Lowest level of a decomino with attractive walls

A B C ·
D · E F
G H I J

In the union of these 10 unit squares, a particle has the energy ∫|∇ψ|² + ∮αψ², so that ∂ψ/∂n + αψ = 0 on the boundary. Here α = −1.5 on every wall. Bound the lowest eigenvalue λ, in the continuum. Also bound s = ∫ψ² over the walls with α = −1.5, for the normalized ground state.

Bounds are rounded outwards (lower ones down, upper ones up). Gaps and the bounds on s come from the printed numbers.

A constant ψ gives λ ≤ (−1.5×18)/10 = −27/10. Along a straight run of squares, the energy per unit probability is at least the lowest level of an interval with the same length and end coefficients.

direction | runs | length | α at the ends | level ≥
along x | ABC | 3 | −1.5, −1.5 | −2.344
along x | D | 1 | −1.5, −1.5 | −3.922
along x | EF | 2 | −1.5, −1.5 | −2.631
along x | GHIJ | 4 | −1.5, −1.5 | −2.272
along y | ADG, CEI | 3 | −1.5, −1.5 | −2.344
along y | B, H | 1 | −1.5, −1.5 | −3.922
along y | FJ | 2 | −1.5, −1.5 | −2.631

No square's two runs are cheaper than B's, so slicing gives λ ≥ −6.266.

From above, try a piecewise bilinear ψ with these corner values:

 7  2  2 10  ·
 2  1  1  3 18
 1  1  1  2  7
 6  1  1  4 20

Summed over A to J, ∫|∇ψ|² = (124 + 6 + 282 + 4 + 16 + 916 + 100 + 0 + 34 + 1120)/6 = 1301/3 and ∫ψ² = (382 + 84 + 708 + 58 + 118 + 2458 + 226 + 36 + 160 + 2980)/36 = 3605/18. The integral of ψ² is 2509/3 where α = −1.5. So λ ≤ −2955/721 ≤ −4.098.

Hersch's method gives each shared edge its own number p, and adds p∫ψ² over that edge to the energy on one side and −p∫ψ² on the other, which changes nothing in total. Each square then separates into intervals with these Robin coefficients at their ends (α at walls), and λ is at least the lowest square's level. The table gives each interval's two coefficients and its ground state, with rounded constants and coordinates measured within the square, and adds up the exact levels, each rounded down.

square | x ends: ground state | y ends: ground state | level ≥
A | (−1.5, 0.55): cosh(1.56(1−x) + 0.37) | (0.55, −1.5): cosh(1.56y + 0.37) | −2.448 − 2.448 = −4.896
B | (−0.55, −0.34): cosh(0.987(1−x) − 0.36) | (−1.5, −1.5): cosh(1.98y − 0.99) | −0.976 − 3.922 = −4.898
C | (0.34, −1.5): cosh(1.58x + 0.22) | (0.79, −1.5): cosh(1.54y + 0.56) | −2.509 − 2.387 = −4.896
D | (−1.5, −1.5): cosh(1.98x − 0.99) | (−0.33, −0.55): cosh(0.982y − 0.35) | −3.922 − 0.965 = −4.887
E | (−1.5, −1.58): cosh(2.02x − 0.96) | (0.35, −0.79): cosh(0.912y + 0.40) | −4.063 − 0.833 = −4.896
F | (1.58, −1.5): sinh(1.50x + 1.8) | (−0.06, −1.5): cosh(1.63y − 0.037) | −2.238 − 2.656 = −4.894
G | (−1.5, 0.81): cosh(1.54(1−x) + 0.58) | (−1.5, 0.33): cosh(1.58(1−y) + 0.21) | −2.382 − 2.513 = −4.895
H | (−0.81, 0.17): cosh(0.986(1−x) + 0.17) | (−1.5, −1.5): cosh(1.98y − 0.99) | −0.973 − 3.922 = −4.895
I | (−0.17, −1.26): cosh(1.45x − 0.12) | (−1.5, −0.35): cosh(1.67(1−y) − 0.21) | −2.100 − 2.794 = −4.894
J | (1.26, −1.5): cosh(1.51x + 1.2) | (−1.5, 0.06): cosh(1.61(1−y) + 0.037) | −2.291 − 2.607 = −4.898

Hence λ ≥ −4.898, set by B and J. Subdividing tightens this. Each row below uses the optimal p on its grid for the lower bound, and Rayleigh–Ritz with piecewise biquadratic functions for the upper one. Graded parts grow as 1:3:5:… from both ends.

parts per side | numbers p | functions | lower | upper | gap/(−upper) | time
1 | 11 | 58 | −4.895 | −4.843 | 1.1% | 7 ms
2 equal | 62 | 196 | −4.8727 | −4.8644 | 0.17% | 20 ms
4 graded | 284 | 712 | −4.8686 | −4.8663 | 0.047% | 30 ms
8 graded | 1208 | 2704 | −4.86726 | −4.86674 | 0.011% | 0.1 s
16 graded | 4976 | 10528 | −4.86691 | −4.86677 | 0.0029% | 0.5 s

If α = −1.5 is changed to β, the old ground state shows that the new level is at most −4.86677 + (β + 1.5)s.

β | lower | upper | hence
−2.25 | −10.312 | −10.311 | s ≤ 7.27
−1.65 | −5.7671 | −5.7668 | s ≤ 6.01
−1.35 | −4.0696 | −4.0692 | s ≥ 5.31
−0.75 | −1.7494 | −1.7490 | s ≥ 4.15

The best biquadratic trial state has s = 5.66, with 38.0% along the right of FJ, 22.3% along the bottom of GHIJ, 15.3% along the top of F, 10.3% along the top of ABC and 14.1% along the other six.